The first heavy-hole miniband of a GaAs/AlGaAs superlattice with eight layers in 23.5 nm

At zero in-plane momentum, a heavy hole's envelope u(z) has H = −(d/dz) p (d/dz) + V, with p = (38.1/m) meV nm² for a relative mass m. These model layers repeat without end:

layer | material | d (nm) | V (meV) | m
1 | Al0.3Ga0.7As | 1.2 | 150 | 0.38
2 | GaAs | 5 | 0 | 0.35
3 | Al0.2Ga0.8As | 0.5 | 100 | 0.37
4 | Al0.1Ga0.9As | 4 | 50 | 0.36
5 | Al0.3Ga0.7As | 0.8 | 150 | 0.38
6 | GaAs | 5 | 0 | 0.35
7 | Al0.2Ga0.8As | 2 | 100 | 0.37
8 | GaAs | 5 | 0 | 0.35

Enclose miniband 1 for all Bloch vectors, in meV.

All bounds are rounded outwards (lower ones down, upper ones up). Widths, gaps and percentages come from the printed bounds.

A free (Neumann) cut lets u jump, so it can only lower the levels. A hard (Dirichlet) one forces u = 0, and can only raise them. Neither leaves any dependence on the Bloch vector. Cutting all eight interfaces leaves boxes with levels V + p(jπ/d)², from j = 0 if free and j = 1 if hard. Here p ≈ 100.26, 109, 102.97, 105.8, 100.26, 109, 102.97, 109 and pπ²/d² ≈ 687, 43.0, 4065, 65.3, 1546, 43.0, 254, 43.0. Rounded outwards, the free levels start 0, 0 and the hard ones 43, 43.

Cutting through the middles of layers 1, 3, 5 and 7 leaves four wells.

between layers | lowest free levels ≥ | lowest hard levels ≤
1 and 3 | 11.83, 62.23 | 31.79
3 and 5 | 58.96 | 98.20
5 and 7 | 15.70 | 27.80
7 and 1 | 17.35 | 26.48, 105.48

Sorted, these put miniband 1 in [11.83, 26.48] and miniband 2 above 15.70, which doesn't separate them.

Each level is certified by a count. A layer's solution with end values u and w gives ⟨H − E⟩ = a(u² + w²) − 2buw, where q = √(|E − V|/p), a = pq cot qd and b = pq/sin qd (hyperbolic if E < V). Adding these forms gives an exact Schur complement, a cyclic matrix in which neighbouring interfaces couple by −b (the last by +b if u is antiperiodic). So the levels below E number Σ ⌊qd/π⌋, over layers with E > V, plus that matrix's negative pivots (Wittrick–Williams).

By Floquet theory the bottom of miniband 1 is the first periodic level. At E = 17.94, with p and q unrounded in the later columns:

layer | E − V | q | qd | a | b
1 | −132.06 | 1.1477 | 1.377 | 130.712 | 62.007
2 | 17.94 | 0.4060 | 2.030 | −21.840 | 49.294
3 | −82.06 | 0.8927 | 0.446 | 219.444 | 199.263
4 | −32.06 | 0.5504 | 2.202 | 59.693 | 13.048
5 | −132.06 | 1.1477 | 0.918 | 158.712 | 109.311
6 | 17.94 | 0.4060 | 2.030 | −21.840 | 49.294
7 | −82.06 | 0.8927 | 1.785 | 97.246 | 31.730
8 | 17.94 | 0.4060 | 2.030 | −21.840 | 49.294

From the interface before layer 1, the diagonal is 108.872, 108.872, 197.604, 279.137, 218.405, 136.872, 75.406, 75.406 and the corner entry −49.294. These rounded entries have pivots 109, 73.6, 165, 37.9, 214, 81.0, 45.4, 0.32, of the same signs as the exact ones, so the count is 0 + 0 = 0 and the bottom is above 17.94.

The top of miniband 1 is the first antiperiodic level. At E = 18.18:

layer | E − V | q | qd | a | b
1 | −131.82 | 1.1466 | 1.376 | 130.6348 | 62.0384
2 | 18.18 | 0.4087 | 2.043 | −22.7394 | 49.9610
3 | −81.82 | 0.8914 | 0.446 | 219.4054 | 199.2824
4 | −31.82 | 0.5483 | 2.193 | 59.4935 | 13.1096
5 | −131.82 | 1.1466 | 0.917 | 158.6548 | 109.3374
6 | 18.18 | 0.4087 | 2.043 | −22.7394 | 49.9610
7 | −81.82 | 0.8914 | 1.783 | 97.1320 | 31.7708
8 | 18.18 | 0.4087 | 2.043 | −22.7394 | 49.9610

From the interface before layer 1, the diagonal is 107.8954, 107.8954, 196.6660, 278.8989, 218.1483, 135.9154, 74.3926, 74.3926 and the corner entry 49.9610. These rounded entries have pivots 108, 72.2, 162, 33.9, 213, 79.8, 43.1, −0.067, of the same signs as the exact ones, so the count is 0 + 1 = 1 and the top is below 18.18.

Bisecting on the same count gives the levels for each choice of cut:

cut at | bottom ≥ | top ≤ | excess over the last row's width | time
every interface | 0 | 43 | 1.9×10⁴% | –
every barrier | 11.83 | 26.48 | 6297% | 0.1 s
middle of layer 1 only | 17.94 | 20.08 | 834% | 60 ms on average
middle of layer 2 only | 17.86 | 19.36 | 555% | –
middle of layer 3 only | 12.92 | 18.99 | 2551% | –
middle of layer 4 only | 17.857 | 18.253 | 73% | –
middle of layer 5 only | 16.44 | 18.29 | 708% | –
middle of layer 6 only | 17.539 | 18.467 | 305% | –
middle of layer 7 only | 17.68 | 18.98 | 468% | –
middle of layer 8 only | 17.89 | 20.19 | 904% | –
no cut | 17.949 | 18.178 | – | 0.1 s

The free cut in layer 3 loses about 5.0 at the bottom. Adding γu² just after it and subtracting γu² just before it changes nothing in the uncut crystal, but makes the bound 16.695 at γ = −33, 17.949 at γ = −66 and −89.127 at γ = −130 meV nm. These γ are chosen from the uncut crystal's edge state, as about half, once and twice its p(du/dz)/u ≈ −65.9 there.

With no cut, the bottom is also at most 17.950 and the top at least 18.177, so the width lies in [0.227, 0.229]. Miniband 2 starts in [20.486, 20.487], so the gap above lies in [2.308, 2.310].